Matching powers in a factorization for a sextic potential on the line

(a) A particle on the line has H = −d²/dx² + V with V = x⁶ − x⁴ − 11x²/4 (ħ²/2m = 1). E₀ is its lowest energy. Choose the factorization so as to cancel as much of V as possible. Does it give E₀ exactly?
(b) As in (a), with V = 9x⁶/4 − 3x⁴/2 − 17x²/4.
(c) As in (a), with V = 4x⁶ − 2x⁴ − 23x²/4.

Bounds are rounded outwards (lower ones down, upper ones up). Percentages come from the rounded numbers as printed.

(a) The ground state has no node, so work among even states. By symmetry all formulas are written for x > 0.

For real W(x), integrating ‖ψ′ + Wψ‖² by parts gives H = A†A + U, with A = d/dx + W and U = V + W′ − W² (W(0) = 0 leaves no boundary term). As A†A ≥ 0, E₀ ≥ inf U, and a number lies under U if the difference can be written with no negative term. Take W = ax³ + bx, and cancel the coefficients in U of
  x⁶: 1 − a² = 0, take a = 1
  x⁴: −2ab − 1 = −2b − 1 = 0, so b = −1/2

With W = x³ − x/2,
  W′ = 3x² − 1/2 and W² = x⁶ − x⁴ + x²/4
  U = −1/2
is constant. A annihilates χ = exp(−∫W), and χ = e^(x²/4 − x⁴/4) has finite energy. So E₀ = −1/2 exactly.

For comparison: take ψ = (1 + 5x²/2)φ with φ = e^(−5x²/4), so that ψ′/φ = 5x/2 − 25x³/4. Averaging over the normalized φ², ⟨xⁿ⁺²⟩/⟨xⁿ⟩ = (n + 1)/5, so ⟨x²⟩ = 1/5, ⟨x⁴⟩ = 3/25, ⟨x⁶⟩ = 3/25, ⟨x⁸⟩ = 21/125 and ⟨x¹⁰⟩ = 189/625. Then
  norm = ⟨25x⁴/4 + 5x² + 1⟩ = 3/4 + 1 + 1 = 11/4
  kinetic = ⟨625x⁶/16 − 125x⁴/4 + 25x²/4⟩ = 75/16 − 15/4 + 5/4 = 35/16
  potential = ⟨25x¹⁰/4 − 5x⁸/4 − 339x⁶/16 − 59x⁴/4 − 11x²/4⟩ = 189/100 − 21/100 − 1017/400 − 177/100 − 11/20 = −1273/400
and E₀ ≤ (35/16 − 1273/400)/(11/4) = −199/550 < −0.36. That is too high by 5.4% of the zero-point energy (2.57).

(b) Take W = ax³ + bx, and cancel the coefficients in U of
  x⁶: 9/4 − a² = 0, take a = 3/2
  x⁴: −2ab − 3/2 = −3b − 3/2 = 0, so b = −1/2

With W = 3x³/2 − x/2,
  W′ = 9x²/2 − 1/2 and W² = 9x⁶/4 − 3x⁴/2 + x²/4
  U = −1/2
is constant. A annihilates χ = exp(−∫W), and χ = e^(x²/4 − 3x⁴/8) has finite energy. So E₀ = −1/2 exactly.

For comparison: take ψ = (1 + 3x²)φ with φ = e^(−3x²/2), so that ψ′/φ = 3x − 9x³. Averaging over the normalized φ², ⟨xⁿ⁺²⟩/⟨xⁿ⟩ = (n + 1)/6, so ⟨x²⟩ = 1/6, ⟨x⁴⟩ = 1/12, ⟨x⁶⟩ = 5/72 and ⟨x¹⁰⟩ = 35/288. Then
  norm = ⟨9x⁴ + 6x² + 1⟩ = 3/4 + 1 + 1 = 11/4
  kinetic = ⟨81x⁶ − 54x⁴ + 9x²⟩ = 45/8 − 9/2 + 3/2 = 21/8
  potential = ⟨81x¹⁰/4 − 45x⁶ − 27x⁴ − 17x²/4⟩ = 315/128 − 25/8 − 9/4 − 17/24 = −1391/384
and E₀ ≤ (21/8 − 1391/384)/(11/4) = −383/1056 < −0.362. That is too high by 4.6% of the zero-point energy (3.01).

(c) Take W = ax³ + bx, and cancel the coefficients in U of
  x⁶: 4 − a² = 0, take a = 2
  x⁴: −2ab − 2 = −4b − 2 = 0, so b = −1/2

With W = 2x³ − x/2,
  W′ = 6x² − 1/2 and W² = 4x⁶ − 2x⁴ + x²/4
  U = −1/2
is constant. A annihilates χ = exp(−∫W), and χ = e^(x²/4 − x⁴/2) has finite energy. So E₀ = −1/2 exactly.

For comparison: take ψ = (1 + 2x²)φ with φ = e^(−3x²/2), so that ψ′/φ = x − 6x³. Averaging over the normalized φ², ⟨xⁿ⁺²⟩/⟨xⁿ⟩ = (n + 1)/6, so ⟨x²⟩ = 1/6, ⟨x⁴⟩ = 1/12, ⟨x⁶⟩ = 5/72, ⟨x⁸⟩ = 35/432 and ⟨x¹⁰⟩ = 35/288. Then
  norm = ⟨4x⁴ + 4x² + 1⟩ = 1/3 + 2/3 + 1 = 2
  kinetic = ⟨36x⁶ − 12x⁴ + x²⟩ = 5/2 − 1 + 1/6 = 5/3
  potential = ⟨16x¹⁰ + 8x⁸ − 27x⁶ − 25x⁴ − 23x²/4⟩ = 35/18 + 35/54 − 15/8 − 25/12 − 23/24 = −251/108
and E₀ ≤ (5/3 − 251/108)/2 = −71/216 < −0.328. That is too high by 5.1% of the zero-point energy (3.38).